An electron in a layer with a magnetic field and a Neumann wall: local-energy bounds

In effective atomic units, H = −½ d²/dz² + 2z² acts in the 1D continuum region 0 < z < 2, with ∂ψ/∂z = 0 at z = 0 and ψ = 0 at z = 2. A magnetic field B = 2 lies in the plane of the walls, and the momentum along them centres its parabola at z = 0. Bound E, the lowest level, from both sides.

Bounds, including intermediate ones, are rounded outwards (lower ones down, upper ones up). Gaps and shortfalls come from the printed numbers.

Since 2z² ≥ 0, and the lowest level without it is at least 0.3084, E ≥ 0.3084.

Put z = 2x and write ψ = f(x). On 0 < x < 1,
  Hf = [−f″ + 64x² f]/8.
The boundary conditions are f′(0) = 0 and f(1) = 0. If f > 0 inside, E lies between the extremes of the local energy e = Hf/f (Barta). For e to stay finite, f needs f″(1) = 0.

For f = a₀ + a₁x + a₂x² + a₃x³ that means a₁ = 0, a₀ + a₁ + a₂ + a₃ = 0 and a₂ + 3a₃ = 0, so f = 2 − 3x² + x³ = (1 − x)(2 + 2x − x²). Then e = (3 + 64x² + 64x³ − 32x⁴)/(8 + 8x − 4x²), which is least near x = 0.02 and greatest at x = 1, so 0.37 ≤ E ≤ 8.25.

Degree 5 allows:
  f = (1 − x)(3 + 3x − 13x² + 9x³ − x⁴) = 3 − 16x² + 22x³ − 10x⁴ + x⁵,
  f′ = −32x + 66x² − 40x³ + 5x⁴,
  f″ = −32 + 132x − 120x² + 20x³,
  8·Hf = 32 − 132x + 312x² − 20x³ − 1024x⁴ + 1408x⁵ − 640x⁶ + 64x⁷,
  e = (8 − 25x + 53x² + 48x³ − 208x⁴ + 144x⁵ − 16x⁶)/(6 + 6x − 26x² + 18x³ − 2x⁴).
Expand both polynomials in x^j(1 − x)^(6 − j):
j | numerator | denominator | ratio
0 | 8 | 6 | 1.33
1 | 23 | 42 | 0.55
2 | 48 | 94 | 0.51
3 | 170 | 94 | 1.81
4 | 124 | 46 | 2.70
5 | 7 | 12 | 0.58
6 | 4 | 2 | 2.00
The denominators are positive, so f has no other zero and e is a weighted mean of the ratios. Rows 2 and 4 prove 0.51 ≤ E ≤ 2.70. Subdivision sharpens that to 0.82 ≤ E ≤ 2.00, with e least near x = 0.21.

Degree 9 does better:
  f = (1 − x)(11 + 11x − 33x² − 37x³ + 74x⁴ + 38x⁵ − 120x⁶ + 72x⁷ − 13x⁸) = 11 − 44x² − 4x³ + 111x⁴ − 36x⁵ − 158x⁶ + 192x⁷ − 85x⁸ + 13x⁹,
  f′ = −88x − 12x² + 444x³ − 180x⁴ − 948x⁵ + 1344x⁶ − 680x⁷ + 117x⁸,
  f″ = −88 − 24x + 1332x² − 720x³ − 4740x⁴ + 8064x⁵ − 4760x⁶ + 936x⁷,
  8·Hf = 88 + 24x − 628x² + 720x³ + 1924x⁴ − 8320x⁵ + 11864x⁶ − 3240x⁷ − 10112x⁸ + 12288x⁹ − 5440x¹⁰ + 832x¹¹,
  e = (22 + 28x − 129x² + 51x³ + 532x⁴ − 1548x⁵ + 1418x⁶ + 608x⁷ − 1920x⁸ + 1152x⁹ − 208x¹⁰)/(22 + 22x − 66x² − 74x³ + 148x⁴ + 76x⁵ − 240x⁶ + 144x⁷ − 26x⁸).
Expand both polynomials in x^j(1 − x)^(10 − j):
j | numerator | denominator | ratio
0 | 22 | 22 | 1.000
1 | 248 | 242 | 1.025
2 | 1113 | 1122 | 0.992
3 | 2667 | 2830 | 0.942
4 | 4249 | 4250 | 1.000
5 | 4563 | 4030 | 1.132
6 | 2561 | 2542 | 1.007
7 | 993 | 1106 | 0.898
8 | 369 | 326 | 1.132
9 | 57 | 60 | 0.950
10 | 6 | 6 | 1.000
Rows 7 and 5, rounded outwards, prove 0.897 ≤ E ≤ 1.133. Subdivision sharpens that to 0.992 ≤ E ≤ 1.023, with e least near x = 0.26.

The next level is Δ ≈ 4.16 higher. Polynomials fitted to flatten e about a numerical solution's energy, checked exactly, give:
degree | lower | upper | gap/Δ | seconds
5 | 0.80 | 1.46 | 0.16 | 0.008
7 | 0.955 | 1.040 | 0.020 | 0.01
9 | 0.996 | 1.008 | 0.0029 | 0.02
11 | 1.00189 | 1.00208 | 4.6e-5 | 0.02
14 | 1.0019821 | 1.0019903 | 2.0e-6 | 0.03
17 | 1.00198611 | 1.00198622 | 2.6e-8 | 0.04

At E ≈ 1.002 the eigenfunction's series begins 1 − 4.01x² + 8.01x⁴, and f/11 begins 1 − 4x² − 0.364x³ + 10.1x⁴ − 3.27x⁵. The printed f of degree 9 has ⟨z⟩ ≈ 0.3974, against 0.3971 for the eigenfunction (both uncertified). Its bounds are 0.0075 Δ apart, while its mean energy is only 1.0e-6 Δ above E (from unrounded values). The comparison bound falls short of the best upper bound by 0.17 Δ (potential's minimum).

The lowest level of H + gz is concave in g, with slope ⟨z⟩. Local-energy bounds put it above 1.04149 at g = 0.1, above 0.96207 at g = −0.1 and below 1.00199 at g = 0. The two chords give 0.3950 ≤ ⟨z⟩ ≤ 0.3992.